Temple's bound for H₅⁴⁺ as a piece of the triangular lattice

Nuclei 1–5, each of charge 1, are fixed in the xy plane at (0,0), (1,1), (3,1), (4,2) and (5,1), with x in units of 2 and y in units of 2√3. An electron in ℝ³, at distances r₁, …, r₅ from them, has H = −½Δ − 1/r₁ − … − 1/r₅ in atomic units. We enclose its ground energy E from a trial function's mean ⟨H⟩ and variance σ².

Bounds are rounded outwards (lower ones down, upper ones up), and gaps come from the printed numbers. Each basis's ⟨H⟩ and Eckart's numerator are rounded up, and ρ and Eckart's denominator down.

The point group is Cs, and no two sites are equivalent. The distances, which the sums use unrounded, are
site | to 1 | to 2 | to 3 | to 4 | to 5 | others' charge/distance, summed | ⟨H⟩ in its 1s orbital
1 | 0 | 4 | 6.93 | 10.6 | 10.6 | 0.583 | −1.08
2 | 4 | 0 | 4 | 6.93 | 8 | 0.769 | −1.27
3 | 6.93 | 4 | 0 | 4 | 4 | 0.894 | −1.39
4 | 10.6 | 6.93 | 4 | 0 | 4 | 0.739 | −1.24
5 | 10.6 | 8 | 4 | 4 | 0 | 0.719 | −1.22

The ground state has no node, so the group leaves it unchanged, and all trial functions below are invariant too. If ρ is at most the next level of that symmetry, then ⟨(H−E)(H−ρ)⟩ ≥ 0, so E ≥ ⟨H⟩ − σ²/(ρ − ⟨H⟩) once ⟨H⟩ < ρ. Birman–Schwinger with N Sturmian shells on each of the 5 sites and a bounded tail certifies these floors under the first three such levels:
N | lowest | second | third | time
2 | −2.73 | −2.73 | −2.73 | 30 ms
4 | −1.70 | −1.66 | −1.65 | 40 ms
6 | −1.50 | −1.41 | −1.38 | 0.1 s
8 | −1.45 | −1.34 | −1.29 | 0.4 s
11 | −1.431 | −1.303 | −1.253 | 3.4 s
So take ρ = −1.31.

As a first trial function u, add up
2e^(−0.8r₂²);
3e^(−0.1r₃²) + 10e^(−0.8r₃²);
2e^(−0.8r₄²);
2e^(−0.8r₅²).
With T = −½Δ and V = T − H, normalized u has ⟨T⟩ = 0.4227, ⟨V⟩ = 1.7929, ‖Tu‖² = 0.615, 2⟨Tu,Vu⟩ = 2.332 and ⟨V²⟩ = 3.925. So ⟨H⟩ is in [−1.3703, −1.3702] and σ² = ‖Hu‖² − ⟨H⟩² ≈ 0.615 − 2.332 + 3.925 − 1.878, from unrounded integrals, is at most 0.330, which gives E ≥ −1.3703 − 0.330/0.0602 ≥ −6.86.

Now give each site Gaussians with exponents 0.02×2.5ʲ, j = 0–31 for s, 1–10 for p, 1–6 for d and 2–4 for f, and keep their combinations of that symmetry; the interval integrals take 19 s. Temple uses the Ritz vector, and Lehmann's bound is Temple's maximized over the basis, which grows in j or in angular momentum, whichever gives the smaller σ². The split is the percentage of σ² within 0.12 of a site, from 0.12 to 1.2, and beyond 1.2 (uncertified).
basis | size | ⟨H⟩ | σ² ≤ | split | Temple | Lehmann | its gap/(−E)
s, j≤3 | 20 | −1.361 | 0.241 | 35/54/11 | −6.09 | −5.72 | 307%
s, j≤6 | 35 | −1.410 | 0.191 | 83/14/3 | −3.32 | −2.97 | 110%
s, j≤10 | 55 | −1.412 | 0.0444 | 84/4/12 | −1.85 | −1.82 | 29%
s, j≤15 | 80 | −1.4123 | 0.0107 | 37/12/51 | −1.517 | −1.508 | 6.7%
sp, j≤15 | 180 | −1.4192 | 0.00591 | 65/7/28 | −1.474 | −1.469 | 3.5%
sp, j≤20 | 205 | −1.4192 | 0.00264 | 21/16/63 | −1.444 | −1.438 | 1.3%
spd, j≤20 | 295 | −1.42031 | 0.000503 | 80/5/15 | −1.4249 | −1.4245 | 0.30%
spd, j≤25 | 320 | −1.42031 | 0.000151 | 34/16/50 | −1.4217 | −1.4214 | 0.077%
spdf, j≤25 | 380 | −1.420333 | 6.60×10⁻⁵ | 65/11/24 | −1.42094 | −1.42083 | 0.035%
spdf, j≤31 | 410 | −1.420333 | 3.05×10⁻⁵ | 25/23/52 | −1.42061 | −1.42050 | 0.012%
In the last row Temple's bound is 3.05×10⁻⁵/0.110 ≈ 0.00028 under ⟨H⟩, and beats the Sturmian floor −1.431.

Raising the top exponent from 4.9 to 191 divides σ² by 4.3 and lifts Temple's bound by 1.5, while the unrounded ⟨H⟩ moves by 0.002. A missing cusp costs variance in proportion to (charge × ψ)² at the site. The best ψ has |ψ| = 0.0098 at {1}, |ψ| = 0.11 at {2}, |ψ| = 0.49 at {3}, |ψ| = 0.14 at {4} and |ψ| = 0.12 at {5}, which, counting every site, predicts shares of <1%, 4%, 84%, 7% and 5%; within 0.12 of the sites, the row s, j≤10 has <1%, 5%, 85%, 5% and 4%.

Leaving out some of the 410 functions moves the two unrounded bounds as follows:
left out | ⟨H⟩ rises by | Lehmann falls by
j>10 | 7.3×10⁻⁶ | 0.29
exponents up to 0.05 | 2.9×10⁻⁶ | 3.8×10⁻⁵
p | 0.0013 | 0.013
d | 0.00086 | 0.012
f | 2.2×10⁻⁵ | 0.00052
those on {1} | 3.0×10⁻⁵ | 0.00014
those on {2} | 0.0027 | 0.0028
those on {3} | 0.071 | 0.86
those on {4} | 0.0049 | 0.0079
those on {5} | 0.0037 | 0.0070

The second level's floor from N = 4, −1.66, is under E itself and can't serve as ρ. With ρ = −1.41 from N = 6, Temple's last gap would be 0.0030 in place of 0.00028. Lehmann's method with two levels under ρ = −1.26 gives E ≥ −1.42045. Its floor for the second level of this symmetry, with the second Ritz value, puts that level in [−1.28686, −1.28638], which is [0.13347, 0.13407] above E. By Eckart's inequality, at most (⟨H⟩ − E)/(ρ − E) ≤ 0.00012/0.110 ≤ 0.0011 of the last Ritz vector's squared norm lies outside the true state. Altogether −1.42045 ≤ E ≤ −1.420333.